Bose–Hubbard model on the body-centred cubic lattice at filling 1/2

Each site of the infinite body-centred cubic lattice holds any number of bosons, n = b†b. A site has 8 neighbours.
H = −Σ_⟨ij⟩ K_ij + Σ u_i, with K_ij = b_i†b_j + h.c. and u = 30n(n − 1).
Bound e, the lowest energy per site at mean density ⟨n⟩ = 1/2.

Bounds and percentage ranges are rounded outwards (lower ends down, upper ends up). Gaps and other percentages come from the printed numbers.

Anderson's bound writes H as a sum of overlapping cluster Hamiltonians h, each at least its lowest level. Single bonds need no chemical potential here. Each h conserves N = Σ n, so small N can be diagonalized (levels at or near the minimum are rounded down, to certified floors). For the tail of large N, h is bounded by a sum of one-site floors, since ±K_ij ≤ n_i + n_j.
A bond has h = −K₁₂ + (1/8)(u₁ + u₂). On |1, 1⟩, |2, 0⟩ (symmetrized) it is [0, −2; −2, 15/2]. For N = 0…2 the lowest levels are 0, −1.0001, −0.5. For whole n the floor is 3.75n² − 4.75n ≥ 5n − 6 on each end, so h ≥ 5N − 12, which is at least 3 from N = 3 on. So e ≥ 4 × (−1.0001) ≥ −4.001.

For the star of bonds around a site, let h be 0.51u + 0.65n at the centre, plus the mean of 0.49u + 0.56n − 4K over its 8 neighbours. For N = 0…10 the lowest levels are 0, −1.084, −1.556, −1.823, −1.9468, −1.9474, −1.825, −1.559, −1.09, −0.024, 2.935. For whole n the floor is 15.3n² − 18.65n ≥ 3n − 6.35 on the centre and 1.8375n² − 2.2675n ≥ 3n − 3.43 on each of 8 tips, so h ≥ 3N − 33.79, which is at least −0.79 from N = 11 on. The stars add up to H with u replaced by u + 1.21n, so e ≥ −0.605 − 1.9474 ≥ −2.553.

Trial states bound e from above. The best Gutzwiller product of one-site states that was found has probabilities P(0), P(1), … ≈ 0.505, 0.490, 0.005, <0.001, … with |⟨b⟩| = 0.57. From its unrounded amplitudes, on-site energy 0.28131 and hopping −2.55926 give e ≤ −2.277. Products of clusters of 2 sites, holding 1/8 of the bonds, give −2.287. Those of 4 sites, holding 1/4 of the bonds, give −2.296.

In the table, a cluster's bonds first have equal weights within a class, each with its share of its ends. Then each u, n and bond gets its own weight. The chemical potential is optimized for every entry. Sectors up to the listed N are certified one by one, on symmetric states, which hold the lowest level by Perron–Frobenius. Gaps from the reweighted bounds to −2.296 are relative to T = 2.58, the size of the hopping energy in the cluster product.
clusters | sites | N ≤ | states in the largest sector | e ≥ (equal) | e ≥ (reweighted) | gap | seconds
bonds | 2 | 24 | 13 | −4.001 | −4.001 | 66% | 0.06
4-rings | 4, 4 | 6 | 16 | −3.059 | −3.059 | 30% | 0.06
stars | 9 | 13 | 347 | −2.553 | −2.553 | 10% | 0.4

For the stars, leaving the weights of n or of u unoptimized gives −2.553 or −2.553. With all weights free, also making equivalent sites agree on every P(n) up to n = 4 adds nothing visible. At the reweighted optimum (−2.553) the 9-site cluster has N = 4 and 5 with weights 0.50 and 0.50, and P(n) ≈ 0.505, 0.491, 0.004, <0.001, … on a site of degree 8, against 0.505, 0.491, 0.004, <0.001, … in the cluster product. Thus −2.553 ≤ e ≤ −2.296, and the Gutzwiller bound is too high by 0.73% to 11% of T.

With the hopping scaled by s, using reweighted stars:
s | e ≥ | Gutzwiller e ≤ | its largest |⟨b⟩|
1/4 | −0.582 | −0.516 | 0.52
1/2 | −1.204 | −1.068 | 0.53
3/4 | −1.862 | −1.655 | 0.55
5/4 | −3.273 | −2.934 | 0.58
3/2 | −4.022 | −3.624 | 0.59
2 | −5.591 | −5.091 | 0.62
As e is concave in s, the true hopping energy at s = 1 is at least (−5.591 + 2.296)/1 = −3.295 and at most (−2.296 + 0.582)/0.75 < −2.285.